A particle in a polyomino of 19 squares

· · · · A · B
C D E F G H I
J K L M N O P
Q R S · · · ·

A to S are unit squares. Bound the lowest eigenvalue λ of the continuum −∇² in the lettered region, with ψ = 0 on its walls. Then bound the probabilities of some well-occupied squares.

Bounds, including those on probabilities, are rounded outwards (lower ones down, upper ones up). Gaps and the probabilities' ranges come from the printed bounds.

Enlarging the region lowers λ, so the enclosing 7×4 box gives λ ≥ π²(1/49 + 1/16) ≥ 0.8182. Rounding it into a disc of the same area 19 also lowers it (Faber–Krahn), so λ ≥ 2.4048²π/19 ≥ 0.9562. Along a wall-to-wall chord of length ℓ, the kinetic energy is at least π²/ℓ² per unit probability. Summed over the axis-parallel chords through a point, 1/ℓ² is 1/49 + 1/9 = 58/441 in C, D, E, G, I, J, K, L, N and P; 1/9 + 1/9 = 2/9 in Q, R and S; 1/49 + 1/4 = 53/196 in F, H, M and O; 1/9 + 1 = 10/9 in A and B. So λ ≥ 58π²/441 ≥ 1.298.

The inscribed 3×3 rectangle CDEJKLQRS gives λ ≤ 2π²/9 ≤ 2.194. A better trial state mixes the normalized ground states of two rectangles, each extended by zero: u₁ on CDEJKLQRS (3×3, level 2.194) and u₂ on CDEFGHIJKLMNOP (7×2, level 2.669). Where they overlap, (∫uᵢuⱼ, ∫∇uᵢ·∇uⱼ) is (0.403, 0.524) for u₁u₂. These are rounded to the safe side, and ψ = 2u₁ + u₂ has ∫ψ² ≥ 6.612 and ∫|∇ψ|² ≤ 13.541, so λ ≤ 2.048.

Hersch's method gives each shared edge its own number p, and adds p∫ψ² over that edge to the energy on one side and −p∫ψ² on the other, which changes nothing in total. Each square then separates into intervals with these Robin coefficients at their ends (∞ at walls), and λ is at least the lowest square's level. The table gives each interval's two coefficients and its ground state, with rounded constants and coordinates measured within the square, and adds up the exact levels, each rounded down.

square | x ends: ground state | y ends: ground state | level ≥
A | (∞, ∞): sin(πx) | (−2.85, ∞): sinh(2.83(1−y)) | 9.869 − 8.011 = 1.858
B | (∞, ∞): sin(πx) | (−2.85, ∞): sinh(2.83(1−y)) | 9.869 − 8.011 = 1.858
C | (∞, −0.75): sin(0.845x) | (−0.6, ∞): sin(1.05(1−y)) | 0.713 + 1.108 = 1.821
D | (0.75, 0.03): cos(0.794x − 0.76) | (−0.56, ∞): sin(1.10(1−y)) | 0.631 + 1.209 = 1.840
E | (−0.03, 0.44): cos(0.590x + 0.051) | (−0.45, ∞): sin(1.22(1−y)) | 0.348 + 1.479 = 1.827
F | (−0.44, 0.36): cosh(0.495(1−x) + 0.92) | (−0.19, ∞): sin(1.44(1−y)) | −0.245 + 2.072 = 1.827
G | (−0.36, 0.99): sin(0.475(1−x) + 0.45) | (0.14, 2.85): sin(1.26(1−y) + 0.42) | 0.225 + 1.597 = 1.822
H | (−0.99, 0.86): cosh(1.01(1−x) + 1.3) | (0.2, ∞): sin(1.69(1−y)) | −1.023 + 2.851 = 1.828
I | (−0.86, ∞): sin(0.639(1−x)) | (0.02, 2.85): sin(1.19(1−y) + 0.40) | 0.408 + 1.419 = 1.827
J | (∞, −0.74): sin(0.861x) | (0.61, 0.6): cos(1.05y − 0.53) | 0.740 + 1.097 = 1.837
K | (0.74, 0.14): cos(0.867x − 0.71) | (0.62, 0.56): cos(1.04y − 0.54) | 0.751 + 1.071 = 1.822
L | (−0.14, 0.94): cos(0.724x + 0.19) | (1.09, 0.45): cos(1.14y − 0.76) | 0.523 + 1.298 = 1.821
M | (−0.94, 0.61): cosh(1.00(1−x) + 0.71) | (∞, 0.19): sin(1.68y) | −1.008 + 2.833 = 1.825
N | (−0.61, 0.66): sinh(0.589(1−x) + 1.4) | (∞, −0.14): sin(1.48y) | −0.347 + 2.179 = 1.832
O | (−0.66, 1.19): sinh(0.466(1−x) + 0.41) | (∞, −0.2): sin(1.43y) | −0.218 + 2.050 = 1.832
P | (−1.19, ∞): sinh(0.769(1−x)) | (∞, −0.02): sin(1.56y) | −0.593 + 2.427 = 1.834
Q | (∞, −0.74): sin(0.861x) | (∞, −0.61): sin(1.04y) | 0.740 + 1.082 = 1.822
R | (0.74, 0.17): cos(0.886x − 0.70) | (∞, −0.62): sin(1.03y) | 0.784 + 1.057 = 1.841
S | (−0.17, ∞): sin(1.45(1−x)) | (∞, −1.09): sinh(0.524y) | 2.115 − 0.275 = 1.840

Hence λ ≥ 1.821, set by C and L. Subdividing tightens this. Each row below uses the optimal p on its grid for the lower bound, and Rayleigh–Ritz with piecewise biquadratic functions for the upper one. Graded parts grow as 1:3:5:… from both ends.

parts per side | numbers p | functions | lower | upper | gap/upper | time
1 | 26 | 53 | 1.828 | 1.905 | 4.0% | 7 ms
2 equal | 128 | 257 | 1.858 | 1.895 | 2.0% | 20 ms
4 equal | 560 | 1121 | 1.875 | 1.893 | 0.95% | 60 ms
8 equal | 2336 | 4673 | 1.8838 | 1.8910 | 0.38% | 0.2 s
8 graded | 2336 | 4673 | 1.8864 | 1.8904 | 0.21% | 0.2 s
16 graded | 9536 | 19073 | 1.8891 | 1.8903 | 0.063% | 1.3 s

The certificate's 1.821 closes 88% of the gap between the chords' 1.298 and the upper bound 1.8903.

Add a potential ±v where the ground state has probability P. As a trial state it gives λ(±v) ≤ λ ± vP, so with λ ≤ 1.8903, Hersch's lower bounds on λ(+v) and λ(−v) confine P.

place | v | λ(+v) ≥ | λ(−v) ≥ | proved range of P | best trial state
K | 0.2 | 1.9423 | 1.8317 | 26.0% to 29.3% | 27.7%
L | 0.2 | 1.9271 | 1.8477 | 18.4% to 21.3% | 19.8%
D | 0.5 | 1.9336 | 1.8374 | 8.6% to 10.6% | 9.6%
E | 0.5 | 1.9298 | 1.8413 | 7.9% to 9.8% | 8.8%